15 strictly correlated electrons in a harmonic dot

In the continuous plane, 15 electrons have the angle-averaged density ρ of oscillator orbitals of unit length, with four internal states. By radial nodes and angular momentum, the occupations are 4 in (0, 0), 8 in (0, 1) and 3 in (1, 0). Pairs at distance d repel with w = 1/d. V is the least mean repulsion of any plan, a joint distribution of the 15 positions with density ρ.

Bounds on V and on integrals are rounded outwards (lower ones down, upper ones up), and percentages come from the printed numbers unless stated otherwise. The tangent's constant term is rounded down.

For a closed-form bound, project each position stereographically to a unit vector X in three dimensions, with r = 1 on the equator. Then 1/d = cc′/|X − X′| for c² = 2/(1 + r²). By its tangent in |X − X′|² near 1.45², 1/|X − X′| is at least 0.7064 + 0.328 X·X′. The pair sums are squares of Σc and ΣcX less self-terms, and a mean square is at least the squared mean. With ∫ρc ≥ 13.79, ∫ρc² ≤ 13.55 and |∫ρcX| ≥ 0.29, this gives V ≥ ½[0.7064(13.79² − 13.55) + 0.328(0.29² − 13.55)] ≥ 60.1.

Upper bounds. The mean number N(r) within r is 1, 2, … at r = 0.388, 0.562, 0.704, 0.832, 0.950, 1.06, 1.17, 1.28, 1.39, 1.51, 1.63, 1.77, 1.95, 2.19. Cut ρ into 1500 thin annuli of equal weight, deal them into 100 equally likely configurations, optimize each one's angles and rotate it at random. Placing electrons at N(r) = t, 1 + t, 2 + t, … for 0 < t < 1 gives V ≤ 69.168, the zigzag t, 2 − t, 2 + t, 4 − t, 4 + t, … gives 69.052, and annealing the deal gives 69.014 (5 s).

Lower bounds. Suppose w ≥ g = u(r) + u(r′) + Σ_{l≤L} K_l(r, r′) cos lθ at all radii and mutual angles θ, where each kernel K_l is positive semidefinite. Summed over all pairs and self-pairs, its term is a sum of squared multipole moments, which average at least those of ρ (zero for l > 0). So V ≥ 14∫ρu + ½∬ρρK₀ − ½Σ∫ρK_l(r, r). A semidefinite program finds g in 20 radial splines, and interval arithmetic checks it everywhere, lowering it slightly where needed. Gaps to the best plan are relative to its repulsion:
L | unknowns | V ≥ | gap | time | g at r = r′ = 1.2
0 | 210 | 47.544 | 31% | 4 s | 0.417
1 | 420 | 60.773 | 12% | 10 s | 0.587 + 0.255 cos θ
2 | 630 | 65.678 | 4.8% | 13 s | 0.688 + 0.398 cos θ + 0.127 cos 2θ
3 | 840 | 67.703 | 1.9% | 11 s | 0.754 + 0.497 cos θ + 0.208 cos 2θ + 0.068 cos 3θ
4 | 1050 | 68.533 | 0.70% | 15 s | 0.799 + 0.567 cos θ + 0.260 cos 2θ + 0.112 cos 3θ + 0.037 cos 4θ
6 | 1470 | 68.935 | 0.11% | 19 s | 0.843 + 0.640 cos θ + 0.321 cos 2θ + 0.160 cos 3θ + 0.074 cos 4θ + 0.029 cos 5θ + 0.007 cos 6θ
8 | 1890 | 68.944 | 0.10% | 20 s | 0.848 + 0.647 cos θ + 0.327 cos 2θ + 0.166 cos 3θ + 0.078 cos 4θ + 0.032 cos 5θ + 0.010 cos 6θ + 0.002 cos 7θ
Terms of g under 0.0005 in size are left out.

So 68.944 ≤ V ≤ 69.014. What follows is uncertified. In the best plan, multipole fluctuations account for 4% of the unrounded gap (l = 0), 7% (l = 1), 8% (l = 2), 4% (l = 3), 3% (l = 4), 3% (l = 5) and 3% (l = 7). The rest is any other l, w − g on the plan's pairs, and discretization.

The bound's derivative approximates the Kantorovich potential v = δV/δρ; a trap −v would balance the repulsion. The last three columns are averages over the best plan, for an electron at r and for the count within r:
r | N(r) | ρ | v − v(2.6) | r² × outward force | distance to nearest neighbour | count's variance
0.17 | 0.20 | 2.2 | 8.10 | 0.04 | 0.72 | 0.2
0.3 | 0.61 | 2.1 | 7.91 | 0.17 | 0.70 | 0.2
0.58 | 2.12 | 1.8 | 7.22 | 1.05 | 0.74 | 0.3
0.79 | 3.66 | 1.6 | 6.51 | 2.30 | 0.76 | 0.3
0.97 | 5.17 | 1.4 | 5.80 | 3.83 | 0.79 | 0.2
1.1 | 6.33 | 1.3 | 5.25 | 5.22 | 0.81 | 0.4
1.3 | 8.16 | 1.1 | 4.37 | 7.49 | 0.84 | 0.4
1.5 | 9.92 | 0.90 | 3.49 | 9.68 | 0.92 | 0.6
1.7 | 11.49 | 0.67 | 2.66 | 11.39 | 0.97 | 0.4
1.9 | 12.76 | 0.46 | 1.92 | 12.63 | 1.0 | 0.4
2.4 | 14.49 | 0.12 | 0.453 | 14.16 | 1.4 | 0.2
2.6 | 14.76 | 0.058 | 0 | 14.38 | 1.5 | 0.2

How closely the rounded series for g follow w at r = r′ = 1.2 (rounded and not yet lowered, they can slightly exceed it):
θ | w | L = 1 | L = 2 | L = 4 | L = 8
15° | 3.192 | 0.833 | 1.182 | 1.670 | 1.920
30° | 1.610 | 0.808 | 1.096 | 1.402 | 1.493
45° | 1.089 | 0.767 | 0.969 | 1.084 | 1.089
60° | 0.833 | 0.715 | 0.824 | 0.822 | 0.830
75° | 0.684 | 0.653 | 0.681 | 0.660 | 0.683
90° | 0.589 | 0.587 | 0.561 | 0.576 | 0.589
105° | 0.525 | 0.521 | 0.475 | 0.525 | 0.525
120° | 0.481 | 0.460 | 0.426 | 0.479 | 0.481
150° | 0.431 | 0.366 | 0.407 | 0.419 | 0.432
180° | 0.417 | 0.332 | 0.417 | 0.417 | 0.416

Each program's dual is a relaxed pair distribution. In any plan 15 + 2⟨Σ_{i<j} cos lθ⟩ is a mean square, but these distributions need to keep it nonnegative only for l ≤ L:
l | L = 1 | L = 2 | L = 4 | L = 8 | plan
1 | 0.1 | 0.2 | 0.3 | 0.1 | 0.2
2 | −187 | 0.9 | 1.1 | 1.6 | 1.6
3 | 55 | −174 | 0.5 | 0.7 | 1.4
4 | 202 | 69 | 8 | 2.3 | 1.6
5 | −47 | 31 | −121 | 15 | 19
6 | −148 | 169 | 88 | 5 | 3